Bounds on the spin states of a dimer of edge-sharing t₂g ions with seven electrons

The cluster has six orbitals and seven electrons, with model parameters in eV:
- ions A and B: orbitals xz, yz and xy at ε = 0; U = 2, J = 0.3
Each atom has Σ εᵢnᵢ + U Σ nᵢ↑nᵢ↓, plus Kanamori's (U − 5J/2)nᵢnⱼ − 2J Sᵢ·Sⱼ + J(c†ᵢ↑c†ᵢ↓cⱼ↓cⱼ↑ + h.c.) for each pair of its orbitals. The hopping −t Σσ (c†ᵢσ cⱼσ + h.c.) has t = 0.2 for A(xy)–B(xy); t = −0.2 for A(xz)–B(yz) and A(yz)–B(xz).

E(S) is this finite model's lowest energy with total spin S, measured from 11.4 eV, the rounded minimum without hopping. Which spin is lowest, and how much of the Hilbert space does a proof need?

Bounds are rounded outwards (lower ones down, upper ones up, after a tiny safety margin that can shift even round values). Differences and percentages come from the printed numbers.

Write n(s) for an atom with n electrons and spin s. The atomic multiplets used below are
- A and B: 1(1/2) at 0; 2(1) at 1.1; 2(0) at 1.7 and 2.6; 3(3/2) at 3.3; 3(1/2) at 4.2 and 4.8; 4(1) at 8.1; 4(0) at 8.7 and 9.6; 5(1/2) at 14; 6(0) at 21

Sort the states of spin S into classes by the multiplet on each atom, merging classes that differ by a symmetry of the bond pattern. If a state's parts have lengths xₖ, then ⟨H⟩ ≥ Σ fₖxₖ² − 2Σ τₖₗxₖxₗ, where fₖ is class k's atomic energy and τₖₗ, for l < k, is the norm of the hopping between two classes. So this comparison matrix's lowest eigenvalue bounds E(S) from below. H also conserves the parity of the electron count in each of {A(xz), B(yz)}, {A(yz), B(xz)} and {A(xy), B(xy)}, so each parity sector can have its own matrix, and E(S) is at least the least of their bounds. Numerically a lowest state lies in (even, odd, even) for S = 1/2 and (odd, even, even) for S = 3/2 and 5/2. There the matrix has 11 classes for S = 1/2, five classes for S = 3/2 and one class for S = 5/2. Hopping within a class lowers f by the amount shown.

class | A B | f | τ to earlier rows, S = 1/2 | τ to earlier rows, S = 3/2 | τ to earlier rows, S = 5/2 | x² at the bound, S = 3/2 | true weight
1 | 4(1) 3(3/2) | 0 | 0.0667 within | 0.133 within | 0.200 within | 0.855 | 0.931
2 | 4(0) 3(3/2) | 0.6 | no such state | – | no such state | 0.018 | <10⁻⁵
3 | 4(1) 3(1/2) | 0.9 | 0.298 to 1, 0.100 within | 0.236 to 1, 0.245 to 2, 0.200 within | no such state | 0.096 | 0.049
4 | 4(0) 3(1/2) | 1.5 | 0.245 to 3, 0.250 within | no such state | no such state | – | –
5 | 4(1) 3(1/2) | 1.5 | 0.231 to 1, 0.0866 to 3, 0.194 to 4, 0.0500 within | 0.183 to 1, 0.141 to 2, 0.173 to 3, 0.100 within | no such state | 0.023 | 0.014
6 | 4(0) 3(1/2) | 2.1 | 0.260 to 3, 0.141 to 4, 0.150 to 5, 0.100 within | no such state | no such state | – | –
7 | 4(0) 3(1/2) | 2.4 | 0.200 to 5, 0.200 to 6 | no such state | no such state | – | –
8 | 4(0) 3(1/2) | 3 | 0.200 to 5, 0.149 to 6, 0.133 within | no such state | no such state | – | –
9 | 5(1/2) 2(1) | 3.7 | 0.327 to 1, 0.122 to 3, 0.274 to 4, 0.0707 to 5, 0.212 to 6, 0.141 to 7, 0.141 to 8 | 0.258 to 1, 0.200 to 2, 0.245 to 3, 0.141 to 5 | no such state | 0.008 | 0.006
10 | 5(1/2) 2(0) | 4.3 | 0.367 to 3, 0.200 to 4, 0.212 to 5, 0.141 to 6, 0.141 to 7, 0.105 to 8 | no such state | no such state | – | –
11 | 5(1/2) 2(0) | 5.2 | 0.283 to 5, 0.211 to 6, 0.0943 to 8 | no such state | no such state | – | –
12 | 6(0) 1(1/2) | 9.6 | 0.346 to 9, 0.258 to 10, 0.115 to 11 | no such state | no such state | – | –

With their entries unrounded, the matrices' lowest eigenvalues are at least −0.2602, −0.2678 and −0.2001. Next, keep all states below a cut in f. Alone they give an upper bound. Keeping their coupling to the rest, whose own block is replaced by floors from its comparison matrix, gives a lower bound. For S = 3/2 the cuts keep 46, 66 and 84 of 84 states. The last row is a verified diagonalization, and the others took 0.3 s in all.

method | E(1/2) | E(3/2) | E(5/2)
classes by charge alone | ≥ −0.2693 | ≥ −0.2370 | ≥ −0.2001
classes by multiplet | ≥ −0.2675 | ≥ −0.2775 | ≥ −0.2001
classes by multiplet and parity | ≥ −0.2602 | ≥ −0.2678 | ≥ −0.2001
cut at 1 eV | [−0.261, −0.149] | [−0.2335, −0.1830] | [−0.2001, −0.1999]
cut at 3 eV | [−0.2390, −0.1879] | [−0.2304, −0.2065] | [−0.2001, −0.1999]
cut at 6 eV | [−0.2274, −0.2272] | [−0.2304, −0.2303] | [−0.2001, −0.1999]
all states | [−0.22740, −0.22739] | [−0.23039, −0.23038] | [−0.20001, −0.19999]

For S = 3/2 the multiplet bound in the sector shown misses the last row's upper end by 0.03742 eV, or 16% of |E(3/2)|, which measures the gain from hopping. Making the true state's couplings between classes all negative changes nothing, so the slack comes from its parts not attaining the norms and floors. Finer classes needn't help: for S = 3/2, splitting the charge classes by multiplet lowers the bound. The ground state is a quartet, and the doublet is 2.98 to 3.00 meV higher. Given its upper bound, the rows down to the cut at 6 eV already exclude the other spins shown.

With every hopping scaled, the bound by multiplet and parity and a numerical eigenvector give these brackets.

factor | E(1/2) | E(3/2) | E(5/2) | width/|E(3/2)|
0.25 | [−0.02722, −0.02686] | [−0.04016, −0.03970] | [−0.05001, −0.04999] | 1.2%
0.5 | [−0.0773, −0.0739] | [−0.0961, −0.0919] | [−0.10001, −0.09999] | 4.6%
1.5 | [−0.573, −0.454] | [−0.523, −0.405] | [−0.30001, −0.29999] | 29%
2 | [−1.002, −0.746] | [−0.837, −0.608] | [−0.40001, −0.39999] | 38%